Electron capture from hydrogen (n = 2) into P¹⁴⁺ (n = 18)

An electron in ℝ³ has H = −½Δ − 15/r_A − 1/r_B in atomic units, with A and B fixed R apart. In ξ = (r_A+r_B)/R and η = (r_B−r_A)/R, the level 18wπ of PH¹⁵⁺ has axial angular momentum m = 1, no node in ξ and 16 nodes in η, and 19xπ has one more in η (the names are those of the united atom). How close do their energies E come for 50 ≤ R ≤ 70?

Bounds are rounded outwards (lower ones down, upper ones up). Percentages and the tables' bounds on the gap come from the printed numbers.

A's n = 18 parabolic state with n₁ = 0, n₂ = 16 has E ≈ −25/72 − 1/R − 144/(5R²) − 873.4/R³, and B's n = 2 state with n₂ = 0 has E ≈ −1/8 − 15/R + 90/R³. To order 1/R these uncertified curves meet at 14/(2/9) = 63.0, and with all their terms at 59.6. Their combinations have 16 + 0 = 16 or 17 nodes in η.

With E = −2p²/R², 2r_Ar_B(H−E) is the sum of X = −∂(ξ²−1)∂ + 1/(ξ²−1) + p²(ξ²−1) − 16Rξ on ξ > 1 and Y = −∂(1−η²)∂ + 1/(1−η²) + p²(1−η²) − 14Rη on |η| < 1. Both levels use X's lowest eigenvalue α, with Y's 17th or 18th β. Those never coincide, so 18wπ and 19xπ can't cross. As α + β grows with p and vanishes at a level, the level is above a trial energy exactly when α + β > 0 there. On Laguerre and Legendre series, X and Y are diagonal plus a sum of squares. Dropping the squares beyond a cut gives exact floors under α and β, and zeroing the coefficients beyond it gives ceilings.
At R = 58.5 and p = 25.59, 18wπ has α ≤ −876.3 and β ≤ 875.9, so α + β ≤ −0.4, and 19xπ has α ≥ −876.4 and β ≥ 876.7, so α + β ≥ 0.3. In Y, 654.8(1−η²) − 819.0η crests at η = −0.63 with the value 910.9, 35.0 above 18wπ's β ≈ 875.9, so the electron has to tunnel from B to A.

At 58.5, cuts at N Laguerre and L Legendre terms give:
N | L | 18wπ | 19xπ | apart by at least | time
4 | 36 | [−0.591, −0.382] | [−0.518, −0.363] | overlap | 20 ms
4 | 39 | [−0.428, −0.382] | [−0.389, −0.375] | overlap | 30 ms
4 | 42 | [−0.3866, −0.3828] | [−0.3836, −0.3814] | overlap | 30 ms
4 | 46 | [−0.38393, −0.38317] | [−0.38283, −0.38214] | 0.00034 | 30 ms
5 | 46 | [−0.38322, −0.38318] | [−0.38219, −0.38215] | 0.00099 | 30 ms
6 | 50 | [−0.38320, −0.38319] | [−0.38216, −0.38215] | 0.00103 | 30 ms

From 50 to 70 the two trade places. The last column has each one's probability (uncertified) of being on B's side of the crest in Y's potential.
R | 18wπ | 19xπ | gap ≤ | on B
50 | [−0.427, −0.426] | [−0.400, −0.399] | 0.028 | 0.88, 0.09
57.7 | [−0.3865, −0.3864] | [−0.3837, −0.3836] | 0.0029 | 0.93, 0.07
58.2 | [−0.3843, −0.3842] | [−0.3829, −0.3828] | 0.0015 | 0.79, 0.21
58.5 | [−0.383191, −0.383190] | [−0.382157, −0.382156] | 0.00104 | 0.44, 0.56
58.7 | [−0.3827, −0.3826] | [−0.3815, −0.3814] | 0.0013 | 0.19, 0.80
59.3 | [−0.3818, −0.3817] | [−0.3791, −0.3790] | 0.0028 | 0.02, 0.97
70 | [−0.373, −0.372] | [−0.340, −0.339] | 0.034 | <0.01, 0.99

A table says nothing between its rows, but the product RE falls as R grows, by the virial theorem. So on a stretch [x, y] the gap is at least (y × 19xπ's floor at y − x × 18wπ's ceiling at x)/y. For instance,
on [64.6, 70], (64.6×0.376 − 70×0.34)/70 ≥ 0.00699;
on [61.8, 64.6], (61.8×0.378 − 64.6×0.358)/64.6 ≥ 0.00361;
on [60.3, 61.8], (60.3×0.3804 − 61.8×0.3687)/61.8 ≥ 0.00246;
on [58.59, 58.7], (58.59×0.38294 − 58.7×0.38149)/58.7 ≥ 0.000732;
on [58.497, 58.59], (58.497×0.38319 − 58.59×0.38188)/58.59 ≥ 0.000701;
on [58.402, 58.497], (58.402×0.38349 − 58.497×0.38217)/58.497 ≥ 0.000697;
on [52.8, 55.8], (52.8×0.4111 − 55.8×0.3868)/55.8 ≥ 0.00219;
on [50, 52.8], (50×0.426 − 52.8×0.393)/52.8 ≥ 0.0104.
17 stretches prove a gap of at least 0.000600, 31 stretches (1.4 s) prove 0.000950, and 67 stretches (3.0 s) prove 0.00102. So the least gap is in [0.00102, 0.00104], which fixes it to 2.0%; its top end is 0.83% of hydrogen's n = 2 binding energy.

The slopes of the two series differ by 14/R² − 57.6/R³ − 2890/R⁴ = 0.00356 at R = 58.5. With that, Landau–Zener theory (no bound) gives even odds of capture in one passage at the radial speed π(0.00104)²/(2 ln 2 × 0.00356) = 0.00069.